The best order of 6 unequal inverse-square repellers in a linear harmonic trap

6 classical particles move on the x axis: 2 of kind A (charge q = 1, trap energy 0.5x²), 3 of kind B (charge q = 4, trap energy 0.5x²) and 1 of kind C (charge q = 9, trap energy 0.5x²). A pair at distance r adds qq′/r². Find the order in the ground state, and enclose its energy E₀.

Bounds, including the cost of other orders, are rounded outwards (lower ones down, upper ones up), and the closest rival's energy down and its slack up. Percentages come from the printed bounds.

Clusters first. Write each trap energy as kx²/2. The k total 6, so Lagrange's identity bounds the trap energy below by Σ_pairs kk′r²/12, and each pair can be minimized alone.
pair | number | energy | best r | minimum
AA | 1 | (1/12)r² + 1/r² | 1.861 | 0.5774
AB | 6 | (1/12)r² + 4/r² | 2.632 | 1.1547
AC | 2 | (1/12)r² + 9/r² | 3.224 | 1.7321
BB | 3 | (1/12)r² + 16/r² | 3.722 | 2.3094
BC | 3 | (1/12)r² + 36/r² | 4.559 | 3.4641
So E₀ ≥ 28.29. The sum of a triple's three such pair energies has the minimum (certified as below) AAB 3.290 (×3), AAC 4.450 (×1), BAB 4.899 (×6), BAC 6.548 (×6), BBB 8.485 (×1), BBC 10.830 (×3). Each pair lies in 4 triples, and dividing the total by 4 gives E₀ ≥ 30.99. The 15 clusters of 4, divided by 6, give 34.68. The 6 clusters of 5, divided by 4, give 38.43.

In a fixed order each pair energy is convex in x′ − x, so it lies above its tangent at trial positions, a constant force 2qq′/r³. The particles then decouple. With G the net force on one from the others, minimizing kx²/2 − Gx gives E ≥ E_trial − Σ (kx − G)²/(2k) for that whole order. Take BBAABC at −3.97, −1.85, −0.53, 0.33, 1.65, 4.38. For each later particle, a row gives the distance, the pair energy and the force on that particle.
B₁ | 2.12, 3.56, 3.3585 | 3.44, 0.338, 0.1965 | 4.3, 0.216, 0.1006 | 5.62, 0.507, 0.1803 | 8.35, 0.516, 0.1237
B₂ | 1.32, 2.296, 3.4783 | 2.18, 0.842, 0.7722 | 3.5, 1.306, 0.7464 | 6.23, 0.928, 0.2978
A₃ | 0.86, 1.352, 3.1444 | 2.18, 0.842, 0.7722 | 4.91, 0.373, 0.1521
A₄ | 1.32, 2.296, 3.4783 | 4.05, 0.549, 0.271
B₅ | 2.73, 4.83, 3.5387
particle | G | kx | slack
B₁ | −3.9596 | −3.97 | 5.4×10⁻⁵
B₂ | −1.9362 | −1.85 | 0.0037
A₃ | −0.3939 | −0.53 | 0.0093
A₄ | 0.2679 | 0.33 | 0.0019
B₅ | 1.6385 | 1.65 | 6.6×10⁻⁵
C₆ | 4.3833 | 4.38 | 5.4×10⁻⁶
The rows' pair energies sum to 5.137 + 5.372 + 2.567 + 2.845 + 4.83, and the trap adds 20.740. The minimum for BBAABC is therefore in [41.475, 41.491].

trial for BBAABC | lower | upper | gap/E₀
equal spacing 1.7 from −4.25, matched to the equilibrium | −158 | 51 | 504%
equilibrium rounded to 0.1 | 40.1 | 41.6 | 3.6%
equilibrium rounded to 0.01 | 41.475 | 41.491 | 0.039%
equilibrium rounded to 0.001 | 41.489538 | 41.489610 | 0.00017%
Measured from the final upper bound, the cluster bounds leave 32%, 25%, 16% and 7.4%.

The closest rival, BBABAC, taken at −4.1, −1.99, −0.64, 0.64, 1.96, 4.12, has the unbalanced forces 0.034, −0.06, −0.011, 0.048, 0.012, −0.013, so it can't go below its energy less its slack, 42.396 − 0.004 = 42.392. Certifying all 30 orders (up to reflection) at their equilibria, in interval arithmetic, took 0.05 s. The table has the lowest 14 and the highest two.
rank | order | spacings | E, at least
1 | BBAABC | 2.12, 1.33, 0.85, 1.32, 2.73 | 41.489606
2 | BBABAC | 2.10, 1.35, 1.28, 1.32, 2.16 | 42.396
3 | BBBAAC | 2.09, 1.86, 1.25, 0.90, 2.11 | 42.79
4 | BABABC | 1.60, 1.28, 1.29, 1.35, 2.72 | 42.84
5 | BAABBC | 1.57, 0.87, 1.23, 1.86, 2.71 | 43.64
6 | BABBAC | 1.59, 1.27, 1.80, 1.31, 2.15 | 44.18
7 | BBAACB | 2.11, 1.34, 0.87, 1.71, 2.58 | 45.29
8 | BABACB | 1.59, 1.27, 1.31, 1.76, 2.56 | 46.90
9 | ABBABC | 1.32, 1.83, 1.27, 1.34, 2.71 | 46.99
10 | ABABBC | 1.33, 1.34, 1.25, 1.85, 2.69 | 47.36
11 | BACABB | 1.64, 1.64, 1.66, 1.39, 2.09 | 47.82
12 | BAABCB | 1.57, 0.87, 1.22, 2.32, 2.53 | 48.08
13 | ABBBAC | 1.30, 1.82, 1.78, 1.29, 2.14 | 48.49
14 | BAACBB | 1.59, 0.88, 1.57, 2.31, 2.07 | 49.00
29 | ABBBCA | 1.28, 1.79, 1.76, 2.31, 1.60 | 57.14
30 | ABBCBA | 1.27, 1.79, 2.20, 2.22, 1.27 | 59.98
The first equilibrium's energy is at most 41.489607. So 41.489606 ≤ E₀ ≤ 41.489607, and the ground state is BBAABC. Any inequivalent order costs at least 0.90 more, about 2.2% of E₀.